Three-index inequalities that P, Q and G leave violated

Example 1: thioformaldehyde with its C–H3 and C–H4 bonds stretched to 1.85 Å, in 6-31G

Thioformaldehyde (CH₂S, SMILES C=S), with its C–H3 and C–H4 bonds stretched from 1.08 to 1.85 Å. Its nuclei are fixed at these points, in Å:
C 0 0 0.989
S 0 0 −0.616
H3 0 −1.576 1.958
H4 0 1.576 1.958
We keep 12 electrons in 20 localized RHF/6-31G orbitals, and freeze 12 core electrons. Filled in Hartree–Fock: 1 = σ(C–S), 2 = πx(C–S), 3 = σ(H3–C–H4), 4 = σ′(H3–C–H4), 5 = s(S), 6 = py(S). Empty: 7 = σ*(C–S), 8 = πx*(C–S), 9 = σ*(C–H3), 10 = σ*(C–H4). Outer (empty, and beyond the valence shells): 11–14 = s, px, py, pz on C; 15–18 = s, px, py, pz on S; 19 = s on H3; 20 = s on H4.

H is the Hamiltonian in these orbitals, defined by its integrals rounded to doubles, and E₀ is its lowest singlet energy, in this finite basis and not the continuum. Energies are in millihartree, measured from the Hartree–Fock energy, rounded to −436.19912 hartree. Hartree–Fock means the solution that our iterations reach, which need not be the lowest. Bounds are proved, rounding errors included, and other numbers are only computed. The bounds are rounded outwards, and the windows between them come from the printed numbers. A solve can stop short of its optimum, usually by under 0.1 millihartree, so two solves of the same program can differ slightly.

A lower bound L comes from a semidefinite program that writes H − L as a sum of squares, plus terms that vanish at this electron number and spin. The P, Q and G conditions supply the squares O†O in which O is a sum of terms a_p a_q (P), of terms a†_p a†_q (Q), or of terms a†_p a_q and a constant (G). The T2′ condition supplies (C + u)†(C + u) + (C + v)(C + v)†, whose three-body parts cancel. Here C is a sum of cubic terms a†_p a_q a_r, and u and v are sums of single annihilators. The T1 condition supplies C†C + CC† with C a sum of terms a_p a_q a_r. For a singlet, T1 and T2′ each split by the spin of C, into a doublet and a quartet part. The quartet part of T2′ has no u or v, so it is plain T2. The dual program minimizes the energy over one- and two-electron density matrices that give the vanishing terms a zero mean and no allowed square a negative one. No real state need have these relaxed density matrices. A square's mean is a quadratic form in its coefficients, so each condition says that this form's matrix has no negative eigenvalue. To write it, we normal-order the terms with respect to Hartree–Fock, and count distinct products of spin-orbital operators as orthonormal.

An upper bound comes from a trial state, for which we try two or more choices of orbitals and starting point, suggested by a rough solve with the whole T2′ doublet, and keep the most promising. Apart from the bound, we compute the state's second-order perturbation correction, from a random sample of its terms if there are too many to sum.

A selected-CI trial state of about 2 million determinants in natural orbitals gives E₀ ≤ −245.1, and second-order perturbation theory would lower its energy by 0.11. P, Q and G give E₀ ≥ −312.3, so the window between the bounds is 67.2 wide.

We show by hand that no state has the relaxed density matrices of P, Q and G. Any C that is cubic in creators and annihilators has {C†, C} = C†C + CC† ≥ 0, and this anticommutator is at most a two-electron operator. To find short C that violate it, we take the terms that weigh most in the lowest eigenvectors of the T1 and T2 matrices, up to 900 for each spin and symmetry, and run a beam search over sums of up to four of them. Here are a few, picked for both violation and variety, with their coefficients rounded to integers. Spin orbitals are written as an orbital's number and a spin, n is a†a, and means are in thousandths. Everything is real, so ⟨{B†, A}⟩ = ⟨{A†, B}⟩.

Inequality 1 is of type T1, on 2 = πx(C–S), 8 = πx*(C–S) and 16 = outer px(S).
Let C = a16↑ a8↑ a2↑.
{C†, C} = 1 − n2↑ − n8↑ − n16↑ + n2↑ n8↑ + n2↑ n16↑ + n8↑ n16↑
operator | trial state | relaxed
n2↑ | 944.83 | 934.11
n8↑ | 54.94 | 86.36
n16↑ | 3.05 | 5.79
n2↑ n8↑ | 8.69 | 23.17
n2↑ n16↑ | 0.52 | 0.54
n8↑ n16↑ | 0.07 | 1.52
At the relaxed density matrices:
⟨{C†, C}⟩ = 1000 − 934.11 − 86.36 − 5.79 + 23.17 + 0.54 + 1.52 = −1.03
That is negative, where the trial state gives 6.46. Imposing T1 on this triple of orbitals, with every choice of spins, raises the lower bound by less than 0.01.

Inequality 2 is of type T1, on 2 = πx(C–S), 8 = πx*(C–S) and 12 = outer px(C).
Let C = a12↑ a8↑ a2↑.
{C†, C} = 1 − n2↑ − n8↑ − n12↑ + n2↑ n8↑ + n2↑ n12↑ + n8↑ n12↑
operator | trial state | relaxed
n2↑ | 944.83 | 934.11
n8↑ | 54.94 | 86.36
n12↑ | 2.15 | 3.80
n2↑ n8↑ | 8.69 | 23.17
n2↑ n12↑ | 0.32 | 0.36
n8↑ n12↑ | 0.05 | 0.49
At the relaxed density matrices:
⟨{C†, C}⟩ = 1000 − 934.11 − 86.36 − 3.80 + 23.17 + 0.36 + 0.49 = −0.25
That is negative, where the trial state gives 7.14. Imposing T1 on this triple of orbitals, with every choice of spins, raises the lower bound by less than 0.01.

Inequality 3 is of type T2, on 3 = σ(H3–C–H4), 4 = σ′(H3–C–H4) and 8 = πx*(C–S).
Let A = a†4↓ a8↑ a3↑ and B = a†3↓ a8↑ a4↑.
{A†, A} = n4↓ + n3↑ n8↑ − n3↑ n4↓ − n4↓ n8↑
{B†, B} = n3↓ + n4↑ n8↑ − n3↓ n4↑ − n3↓ n8↑
{A†, B} = −a†3↑ a†3↓ a4↓ a4↑
operator | trial state | relaxed
n4↓ | 882.95 | 866.43
n3↑ n8↑ | 46.88 | 50.11
n3↑ n4↓ | 856.48 | 845.87
n4↓ n8↑ | 47.97 | 66.13
a†3↑ a†3↓ a4↓ a4↑ | 24.69 | 26.46
n3↓ | 950.42 | 939.36
n4↑ n8↑ | 47.67 | 61.33
n3↓ n4↑ | 856.48 | 845.87
n3↓ n8↑ | 46.68 | 48.13
At the relaxed density matrices:
⟨{A†, A}⟩ = 866.43 + 50.11 − 845.87 − 66.13 = 4.54
⟨{B†, B}⟩ = 939.36 + 61.33 − 845.87 − 48.13 = 106.69
⟨{A†, B}⟩ = −26.46
Take C = 4A + B. Then ⟨{C†, C}⟩ = 16·4.54 + 106.69 − 8·26.46 = −32.35.
That is negative, where the trial state gives 303.49. Imposing T2′ on these triples of orbitals, with every choice of spins and any u and v, raises the lower bound by less than 0.01.

Inequality 4 is of type T1, on 4 = σ′(H3–C–H4), 6 = py(S), 9 = σ*(C–H3) and 10 = σ*(C–H4).
Let A = a10↑ a6↑ a4↑ and B = a9↑ a6↑ a4↑.
{A†, A} = 1 − n4↑ − n6↑ − n10↑ + n4↑ n6↑ + n4↑ n10↑ + n6↑ n10↑
{B†, B} = 1 − n4↑ − n6↑ − n9↑ + n4↑ n6↑ + n4↑ n9↑ + n6↑ n9↑
{A†, B} = −a†10↑ a9↑ + n4↑ a†10↑ a9↑ + n6↑ a†10↑ a9↑
operator | trial state | relaxed
n4↑ | 883.0 | 866.4
n6↑ | 964.4 | 924.1
n10↑ | 95.2 | 109.7
n4↑ n6↑ | 849.7 | 803.2
n4↑ n10↑ | 36.6 | 35.4
n6↑ n10↑ | 79.5 | 75.6
a†10↑ a9↑ | 36.3 | 40.6
n4↑ a†10↑ a9↑ | 11.1 | 12.8
n6↑ a†10↑ a9↑ | 35.2 | 45.1
n9↑ | 95.2 | 109.7
n4↑ n9↑ | 36.6 | 35.4
n6↑ n9↑ | 79.5 | 75.6
At the relaxed density matrices:
⟨{A†, A}⟩ = 1000 − 866.4 − 924.1 − 109.7 + 803.2 + 35.4 + 75.6 = 14.0
⟨{B†, B}⟩ = 1000 − 866.4 − 924.1 − 109.7 + 803.2 + 35.4 + 75.6 = 14.0
⟨{A†, B}⟩ = −40.6 + 12.8 + 45.1 = 17.3
Take C = A − B. Then ⟨{C†, C}⟩ = 14.0 + 14.0 − 2·17.3 = −6.6.
That is negative, where the trial state gives 26.4. Imposing T1 on these triples of orbitals, with every choice of spins, raises the lower bound by 0.01.

Inequality 5 is of type T2, on 3 = σ(H3–C–H4), 4 = σ′(H3–C–H4) and 8 = πx*(C–S).
Let A = a†4↓ a8↓ a3↑, B = a†3↓ a8↓ a4↑ and D = a†8↑ a4↑ a3↑.
{A†, A} = n4↓ − n3↑ n4↓ + n3↑ n8↓ − n4↓ n8↓
{B†, B} = n3↓ − n3↓ n4↑ + n4↑ n8↓ − n3↓ n8↓
{D†, D} = n8↑ + n3↑ n4↑ − n3↑ n8↑ − n4↑ n8↑
{A†, B} = −a†3↑ a†3↓ a4↓ a4↑
{A†, D} = a†8↑ a†8↓ a4↓ a4↑
{B†, D} = −a†8↑ a†8↓ a3↓ a3↑
operator | trial state | relaxed
n4↓ | 882.95 | 866.43
n3↑ n4↓ | 856.48 | 845.87
n3↑ n8↓ | 46.68 | 48.13
n4↓ n8↓ | 47.67 | 61.33
a†3↑ a†3↓ a4↓ a4↑ | 24.69 | 26.46
a†8↑ a†8↓ a4↓ a4↑ | 2.49 | 43.86
n3↓ | 950.42 | 939.36
n3↓ n4↑ | 856.48 | 845.87
n4↑ n8↓ | 47.97 | 66.13
n3↓ n8↓ | 46.88 | 50.11
a†8↑ a†8↓ a3↓ a3↑ | −44.10 | −112.58
n8↑ | 54.94 | 86.36
n3↑ n4↑ | 839.01 | 831.34
n3↑ n8↑ | 46.88 | 50.11
n4↑ n8↑ | 47.67 | 61.33
At the relaxed density matrices:
⟨{A†, A}⟩ = 866.43 − 845.87 + 48.13 − 61.33 = 7.36
⟨{B†, B}⟩ = 939.36 − 845.87 + 66.13 − 50.11 = 109.51
⟨{D†, D}⟩ = 86.36 + 831.34 − 50.11 − 61.33 = 806.26
⟨{A†, B}⟩ = −26.46
⟨{A†, D}⟩ = 43.86
⟨{B†, D}⟩ = 112.58
Take C = 8A + 3B − D. Then ⟨{C†, C}⟩ = 64·7.36 + 9·109.51 + 806.26 − 48·26.46 − 16·43.86 − 6·112.58 = −384.43.
That is negative, where the trial state gives 1795.83. Imposing T2′ on these triples of orbitals, with every choice of spins and any u and v, raises the lower bound by 0.04.

Inequality 6 is of type T1, on 2 = πx(C–S), 3 = σ(H3–C–H4), 4 = σ′(H3–C–H4), 8 = πx*(C–S), 9 = σ*(C–H3) and 10 = σ*(C–H4).
Let A = a9↑ a8↑ a3↓, B = a8↑ a3↑ a10↓, D = a9↑ a8↑ a4↓ and F = a10↑ a9↑ a2↓.
{A†, A} = 1 − n8↑ − n9↑ − n3↓ + n8↑ n9↑ + n3↓ n8↑ + n3↓ n9↑
{B†, B} = 1 − n3↑ − n8↑ − n10↓ + n3↑ n8↑ + n3↑ n10↓ + n8↑ n10↓
{D†, D} = 1 − n8↑ − n9↑ − n4↓ + n8↑ n9↑ + n4↓ n8↑ + n4↓ n9↑
{F†, F} = 1 − n9↑ − n10↑ − n2↓ + n9↑ n10↑ + n2↓ n9↑ + n2↓ n10↑
{A†, B} = −a†9↑ a†3↓ a10↓ a3↑
{A†, D} = −a†3↓ a4↓ + n8↑ a†3↓ a4↓ + n9↑ a†3↓ a4↓
{A†, F} = −a†8↑ a†3↓ a2↓ a10↑
{B†, D} = −a†3↑ a†10↓ a4↓ a9↑
{B†, F} = 0
{D†, F} = −a†8↑ a†4↓ a2↓ a10↑
operator | trial state | relaxed
n8↑ | 54.94 | 86.36
n9↑ | 95.15 | 109.70
n3↓ | 950.42 | 939.36
n8↑ n9↑ | 5.78 | 26.88
n3↓ n8↑ | 46.68 | 48.13
n3↓ n9↑ | 74.04 | 72.35
a†9↑ a†3↓ a10↓ a3↑ | 6.65 | 9.03
a†3↓ a4↓ | 0.00 | 0.00
n8↑ a†3↓ a4↓ | 0.00 | 0.00
n9↑ a†3↓ a4↓ | −25.25 | −26.70
a†8↑ a†3↓ a2↓ a10↑ | −8.97 | −14.49
n3↑ | 950.42 | 939.36
n10↓ | 95.15 | 109.71
n3↑ n8↑ | 46.88 | 50.11
n3↑ n10↓ | 74.04 | 72.36
n8↑ n10↓ | 9.38 | 28.15
a†3↑ a†10↓ a4↓ a9↑ | −7.75 | −11.71
n4↓ | 882.95 | 866.43
n4↓ n8↑ | 47.97 | 66.13
n4↓ n9↑ | 38.88 | 37.42
a†8↑ a†4↓ a2↓ a10↑ | 8.13 | 9.14
n10↑ | 95.15 | 109.71
n2↓ | 944.83 | 934.11
n9↑ n10↑ | 7.00 | 19.38
n2↓ n9↑ | 86.98 | 91.81
n2↓ n10↑ | 86.98 | 91.81
At the relaxed density matrices:
⟨{A†, A}⟩ = 1000 − 86.36 − 109.70 − 939.36 + 26.88 + 48.13 + 72.35 = 11.94
⟨{B†, B}⟩ = 1000 − 939.36 − 86.36 − 109.71 + 50.11 + 72.36 + 28.15 = 15.19
⟨{D†, D}⟩ = 1000 − 86.36 − 109.70 − 866.43 + 26.88 + 66.13 + 37.42 = 67.94
⟨{F†, F}⟩ = 1000 − 109.70 − 109.71 − 934.11 + 19.38 + 91.81 + 91.81 = 49.48
⟨{A†, B}⟩ = −9.03
⟨{A†, D}⟩ = 0.00 + 0.00 − 26.70 = −26.70
⟨{A†, F}⟩ = 14.49
⟨{B†, D}⟩ = 11.71
⟨{D†, F}⟩ = −9.14
Take C = 4A + B + D − F. Then ⟨{C†, C}⟩ = 16·11.94 + 15.19 + 67.94 + 49.48 − 8·9.03 − 8·26.70 − 8·14.49 + 2·11.71 + 2·9.14 = −36.41.
That is negative, where the trial state gives 255.85. Imposing T1 on these triples of orbitals, with every choice of spins, raises the lower bound by 0.03.

Now we try longer operators. For each condition below we find the lowest eigenvector of its whole matrix at the relaxed density matrices of P, Q and G. We rank its cubic terms by their squared coefficient times their diagonal element's height above that eigenvalue. We take the highest, with every choice of spins on the same orbitals, and impose the condition on those alone, with any u and v for T2′. The eigenvalues are those of that smaller matrix, in thousandths. A negative eigenvalue is a violation, and any above −0.05 is shown as 0.

T1 quartet:
cubic terms | lowest eigenvalue | fifth | E₀ ≥ | gain
10 | −12.1 | 0 | −312.1 | 0.2
30 | −13.6 | 0 | −311.9 | 0.4
100 | −14.2 | 0 | −311.7 | 0.6
300 | −14.4 | −4.0 | −310.7 | 1.6
1140 (all) | −14.4 | −7.4 | −307.2 | 5.1

T2 quartet:
cubic terms | lowest eigenvalue | fifth | E₀ ≥ | gain
10 | −9.9 | 0 | −312.0 | 0.3
30 | −18.7 | 0 | −311.0 | 1.3
100 | −24.4 | −6.3 | −308.7 | 3.6
300 | −26.2 | −11.3 | −304.9 | 7.4
1000 | −26.7 | −14.5 | −296.7 | 15.6
3800 (all) | −26.7 | −22.7 | −288.6 | 23.7

T2′ doublet:
cubic terms | lowest eigenvalue | fifth | E₀ ≥ | gain
15 | −12.7 | 0 | −311.9 | 0.4
50 | −37.6 | 0 | −309.1 | 3.2
153 | −53.7 | −12.0 | −304.3 | 8.0
446 | −64.0 | −26.2 | −292.9 | 19.4
1379 | −68.1 | −36.4 | −270.6 | 41.7
8000 (all) | −68.6 | −47.5 | −249.2 | 63.1

Example 2: methanethiol with its H3–C–S–H6 dihedral at 30°, in 3-21G

The definitions and methods carry over from above, with every symbol now referring to this example.

Methanethiol (CH₄S, SMILES CS), turned about its C–S bond so that the dihedral H3–C–S–H6 is 30° (from 61°). Its nuclei are fixed at these points, in Å:
C 0.016 0.016 −1.158
S 0.014 −0.086 0.661
H3 0.287 1.02 −1.468
H4 −0.996 −0.211 −1.477
H5 0.707 −0.716 −1.564
H6 −0.321 1.185 0.876
We keep 14 electrons in 24 localized RHF/3-21G orbitals, and freeze 12 core electrons. Filled in Hartree–Fock: 1 = σ(C–S), 2 = σ(C–H3), 3 = σ(C–H4), 4 = σ(C–H5), 5 = sp(S), 6 = p(S), 7 = σ(S–H6). Empty: 8 = σ*(C–S), 9 = σ*(C–H3), 10 = σ*(C–H4), 11 = σ*(C–H5), 12 = σ*(S–H6). Outer (empty, and beyond the valence shells): 13–16 = s, px, py, pz on C; 17–20 = s, px, py, pz on S; 21 = s on H3; 22 = s on H4; 23 = s on H5; 24 = s on H6.

Energies are in millihartree, measured from the Hartree–Fock energy, rounded to −435.52216 hartree.

A selected-CI trial state of about 1 million determinants in localized orbitals gives E₀ ≤ −179.7, and second-order perturbation theory would lower its energy by 0.63. P, Q and G give E₀ ≥ −231.2, so the window between the bounds is 51.5 wide.

Inequality 1 is of type T1, on 5 = sp(S), 6 = p(S), 7 = σ(S–H6), 12 = σ*(S–H6) and 18 = outer px(S).
Let A = a12↑ a7↑ a6↑, B = a12↑ a6↑ a5↑ and D = a18↑ a7↑ a5↑.
{A†, A} = 1 − n6↑ − n7↑ − n12↑ + n6↑ n7↑ + n6↑ n12↑ + n7↑ n12↑
{B†, B} = 1 − n5↑ − n6↑ − n12↑ + n5↑ n6↑ + n5↑ n12↑ + n6↑ n12↑
{D†, D} = 1 − n5↑ − n7↑ − n18↑ + n5↑ n7↑ + n5↑ n18↑ + n7↑ n18↑
{A†, B} = a†7↑ a5↑ − n6↑ a†7↑ a5↑ − n12↑ a†7↑ a5↑
{A†, D} = a†6↑ a†12↑ a18↑ a5↑
{B†, D} = a†6↑ a†12↑ a18↑ a7↑
operator | trial state | relaxed
n6↑ | 992.21 | 980.25
n7↑ | 984.75 | 981.96
n12↑ | 15.81 | 19.55
n6↑ n7↑ | 977.41 | 965.75
n6↑ n12↑ | 15.07 | 14.64
n7↑ n12↑ | 3.58 | 3.31
a†7↑ a5↑ | 3.81 | 4.08
n6↑ a†7↑ a5↑ | 3.72 | 4.86
n12↑ a†7↑ a5↑ | 3.73 | 3.94
a†6↑ a†12↑ a18↑ a5↑ | −0.14 | 0.02
n5↑ | 989.90 | 984.60
n5↑ n6↑ | 982.54 | 968.21
n5↑ n12↑ | 12.98 | 12.32
a†6↑ a†12↑ a18↑ a7↑ | 3.81 | 5.32
n18↑ | 5.26 | 7.32
n5↑ n7↑ | 975.03 | 971.46
n5↑ n18↑ | 4.54 | 4.65
n7↑ n18↑ | 4.73 | 6.02
At the relaxed density matrices:
⟨{A†, A}⟩ = 1000 − 980.25 − 981.96 − 19.55 + 965.75 + 14.64 + 3.31 = 1.94
⟨{B†, B}⟩ = 1000 − 984.60 − 980.25 − 19.55 + 968.21 + 12.32 + 14.64 = 10.77
⟨{D†, D}⟩ = 1000 − 984.60 − 981.96 − 7.32 + 971.46 + 4.65 + 6.02 = 8.25
⟨{A†, B}⟩ = 4.08 − 4.86 − 3.94 = −4.72
⟨{A†, D}⟩ = 0.02
⟨{B†, D}⟩ = 5.32
Take C = 3A + 2B − D. Then ⟨{C†, C}⟩ = 9·1.94 + 4·10.77 + 8.25 − 12·4.72 − 6·0.02 − 4·5.32 = −9.25.
That is negative, where the trial state gives 26.60. Imposing T1 on these triples of orbitals, with every choice of spins, raises the lower bound by 0.01.

Inequality 2 is of type T1, on 1 = σ(C–S), 5 = sp(S), 6 = p(S), 8 = σ*(C–S) and 18 = outer px(S).
Let A = a8↑ a6↑ a1↑, B = a8↑ a6↑ a5↑ and D = a18↑ a5↑ a1↑.
{A†, A} = 1 − n1↑ − n6↑ − n8↑ + n1↑ n6↑ + n1↑ n8↑ + n6↑ n8↑
{B†, B} = 1 − n5↑ − n6↑ − n8↑ + n5↑ n6↑ + n5↑ n8↑ + n6↑ n8↑
{D†, D} = 1 − n1↑ − n5↑ − n18↑ + n1↑ n5↑ + n1↑ n18↑ + n5↑ n18↑
{A†, B} = −a†1↑ a5↑ + n6↑ a†1↑ a5↑ + n8↑ a†1↑ a5↑
{A†, D} = a†6↑ a†8↑ a18↑ a5↑
{B†, D} = −a†6↑ a†8↑ a18↑ a1↑
operator | trial state | relaxed
n1↑ | 981.37 | 977.40
n6↑ | 992.21 | 980.25
n8↑ | 19.05 | 25.42
n1↑ n6↑ | 974.23 | 961.69
n1↑ n8↑ | 5.05 | 5.03
n6↑ n8↑ | 17.94 | 19.13
a†1↑ a5↑ | 4.08 | 5.37
n6↑ a†1↑ a5↑ | 3.89 | 6.23
n8↑ a†1↑ a5↑ | 3.68 | 4.89
a†6↑ a†8↑ a18↑ a5↑ | −0.22 | −0.36
n5↑ | 989.90 | 984.60
n5↑ n6↑ | 982.54 | 968.21
n5↑ n8↑ | 16.22 | 17.06
a†6↑ a†8↑ a18↑ a1↑ | −3.46 | −4.95
n18↑ | 5.26 | 7.32
n1↑ n5↑ | 971.73 | 967.07
n1↑ n18↑ | 4.77 | 6.10
n5↑ n18↑ | 4.54 | 4.65
At the relaxed density matrices:
⟨{A†, A}⟩ = 1000 − 977.40 − 980.25 − 25.42 + 961.69 + 5.03 + 19.13 = 2.78
⟨{B†, B}⟩ = 1000 − 984.60 − 980.25 − 25.42 + 968.21 + 17.06 + 19.13 = 14.13
⟨{D†, D}⟩ = 1000 − 977.40 − 984.60 − 7.32 + 967.07 + 6.10 + 4.65 = 8.50
⟨{A†, B}⟩ = −5.37 + 6.23 + 4.89 = 5.75
⟨{A†, D}⟩ = −0.36
⟨{B†, D}⟩ = 4.95
Take C = 4A − 2B + D. Then ⟨{C†, C}⟩ = 16·2.78 + 4·14.13 + 8.50 − 16·5.75 − 8·0.36 − 4·4.95 = −5.18.
That is negative, where the trial state gives 68.67. Imposing T1 on these triples of orbitals, with every choice of spins, raises the lower bound by less than 0.01.

Inequality 3 is of type T2, on 1 = σ(C–S), 5 = sp(S), 7 = σ(S–H6), 8 = σ*(C–S) and 12 = σ*(S–H6).
Let A = a†12↑ a8↑ a1↑, B = a†12↑ a8↑ a5↑, D = a†7↓ a1↓ a1↑ and F = a†8↓ a12↓ a1↑.
{A†, A} = n12↑ + n1↑ n8↑ − n1↑ n12↑ − n8↑ n12↑
{B†, B} = n12↑ + n5↑ n8↑ − n5↑ n12↑ − n8↑ n12↑
{D†, D} = n7↓ + n1↑ n1↓ − n1↑ n7↓ − n1↓ n7↓
{F†, F} = n8↓ − n1↑ n8↓ + n1↑ n12↓ − n8↓ n12↓
{A†, B} = n8↑ a†1↑ a5↑ − n12↑ a†1↑ a5↑
{A†, D} = a†8↑ a†7↓ a1↓ a12↑
{A†, F} = a†8↑ a†8↓ a12↓ a12↑
{B†, D} = 0
{B†, F} = 0
{D†, F} = a†1↓ a†8↓ a12↓ a7↓
operator | trial state | relaxed
n12↑ | 15.81 | 19.55
n1↑ n8↑ | 5.05 | 5.03
n1↑ n12↑ | 14.96 | 14.80
n8↑ n12↑ | 0.35 | 6.48
n8↑ a†1↑ a5↑ | 3.68 | 4.89
n12↑ a†1↑ a5↑ | −0.43 | −1.10
a†8↑ a†7↓ a1↓ a12↑ | 1.97 | 5.07
a†8↑ a†8↓ a12↓ a12↑ | 2.28 | 4.00
n5↑ n8↑ | 16.22 | 17.06
n5↑ n12↑ | 12.98 | 12.32
n7↓ | 984.75 | 981.96
n1↑ n1↓ | 972.32 | 969.62
n1↑ n7↓ | 967.25 | 964.20
n1↓ n7↓ | 966.68 | 963.03
a†1↓ a†8↓ a12↓ a7↓ | 0.25 | 0.96
n8↓ | 19.05 | 25.42
n1↑ n8↓ | 8.62 | 9.43
n1↑ n12↓ | 14.92 | 13.98
n8↓ n12↓ | 0.35 | 6.48
At the relaxed density matrices:
⟨{A†, A}⟩ = 19.55 + 5.03 − 14.80 − 6.48 = 3.30
⟨{B†, B}⟩ = 19.55 + 17.06 − 12.32 − 6.48 = 17.81
⟨{D†, D}⟩ = 981.96 + 969.62 − 964.20 − 963.03 = 24.35
⟨{F†, F}⟩ = 25.42 − 9.43 + 13.98 − 6.48 = 23.49
⟨{A†, B}⟩ = 4.89 + 1.10 = 5.99
⟨{A†, D}⟩ = 5.07
⟨{A†, F}⟩ = 4.00
⟨{D†, F}⟩ = 0.96
Take C = 6A − 2B − D − F. Then ⟨{C†, C}⟩ = 36·3.30 + 4·17.81 + 24.35 + 23.49 − 24·5.99 − 12·5.07 − 12·4.00 + 2·0.96 = −12.80.
That is negative, where the trial state gives 173.60. Imposing T2′ on these triples of orbitals, with every choice of spins and any u and v, raises the lower bound by less than 0.01.

Inequality 4 is of type T2, on 5 = sp(S), 7 = σ(S–H6), 8 = σ*(C–S) and 12 = σ*(S–H6).
Let A = a†8↓ a12↑ a7↑, B = a†8↓ a12↑ a5↑, D = a†8↓ a8↑ a5↑ and F = a†12↓ a8↑ a7↑.
{A†, A} = n8↓ + n7↑ n12↑ − n7↑ n8↓ − n8↓ n12↑
{B†, B} = n8↓ + n5↑ n12↑ − n5↑ n8↓ − n8↓ n12↑
{D†, D} = n8↓ + n5↑ n8↑ − n5↑ n8↓ − n8↑ n8↓
{F†, F} = n12↓ + n7↑ n8↑ − n7↑ n12↓ − n8↑ n12↓
{A†, B} = n12↑ a†7↑ a5↑ − n8↓ a†7↑ a5↑
{A†, D} = a†7↑ a†12↑ a8↑ a5↑
{A†, F} = −a†12↑ a†12↓ a8↓ a8↑
{B†, D} = n5↑ a†12↑ a8↑ − n8↓ a†12↑ a8↑
{B†, F} = 0
{D†, F} = −a†5↑ a†12↓ a8↓ a7↑
operator | trial state | relaxed
n8↓ | 19.05 | 25.42
n7↑ n12↑ | 3.58 | 3.31
n7↑ n8↓ | 18.22 | 19.42
n8↓ n12↑ | 1.02 | 7.47
n12↑ a†7↑ a5↑ | 3.73 | 3.94
n8↓ a†7↑ a5↑ | −0.20 | −0.12
a†7↑ a†12↑ a8↑ a5↑ | 0.11 | 0.43
a†12↑ a†12↓ a8↓ a8↑ | 2.28 | 4.00
n5↑ n12↑ | 12.98 | 12.32
n5↑ n8↓ | 16.68 | 17.56
n5↑ a†12↑ a8↑ | −0.06 | −1.62
n8↓ a†12↑ a8↑ | 0.62 | 1.08
n5↑ n8↑ | 16.22 | 17.06
n8↑ n8↓ | 11.68 | 18.66
a†5↑ a†12↓ a8↓ a7↑ | 0.55 | −0.65
n12↓ | 15.81 | 19.55
n7↑ n8↑ | 18.21 | 20.42
n7↑ n12↓ | 4.83 | 4.31
n8↑ n12↓ | 1.02 | 7.47
At the relaxed density matrices:
⟨{A†, A}⟩ = 25.42 + 3.31 − 19.42 − 7.47 = 1.84
⟨{B†, B}⟩ = 25.42 + 12.32 − 17.56 − 7.47 = 12.71
⟨{D†, D}⟩ = 25.42 + 17.06 − 17.56 − 18.66 = 6.26
⟨{F†, F}⟩ = 19.55 + 20.42 − 4.31 − 7.47 = 28.19
⟨{A†, B}⟩ = 3.94 + 0.12 = 4.06
⟨{A†, D}⟩ = 0.43
⟨{A†, F}⟩ = −4.00
⟨{B†, D}⟩ = −1.62 − 1.08 = −2.70
⟨{D†, F}⟩ = 0.65
Take C = 6A − 2B − D + F. Then ⟨{C†, C}⟩ = 36·1.84 + 4·12.71 + 6.26 + 28.19 − 24·4.06 − 12·0.43 − 12·4.00 − 4·2.70 − 2·0.65 = −11.17.
That is negative, where the trial state gives 89.82. Imposing T2′ on these triples of orbitals, with every choice of spins and any u and v, raises the lower bound by 0.03.

Now we try longer operators.

T1 quartet:
cubic terms | lowest eigenvalue | fifth | E₀ ≥ | gain
10 | −1.4 | 0 | −231.2 | 0.0
30 | −2.1 | 0 | −231.1 | 0.1
100 | −2.8 | −0.4 | −231.0 | 0.2
300 | −3.4 | −1.8 | −230.5 | 0.7
1000 | −3.6 | −2.5 | −229.6 | 1.6
2024 (all) | −3.6 | −2.7 | −228.4 | 2.8

T2′ doublet:
cubic terms | lowest eigenvalue | fifth | E₀ ≥ | gain
16 | 0 | 0 | −231.2 | 0.0
49 | −9.0 | 0 | −230.4 | 0.8
165 | −17.6 | −5.0 | −227.0 | 4.2
450 | −21.9 | −6.5 | −219.7 | 11.5
1481 | −25.2 | −15.7 | −209.4 | 21.8
4212 | −26.8 | −19.1 | −195.7 | 35.5
13824 (all) | −27.3 | −21.7 | −181.6 | 49.6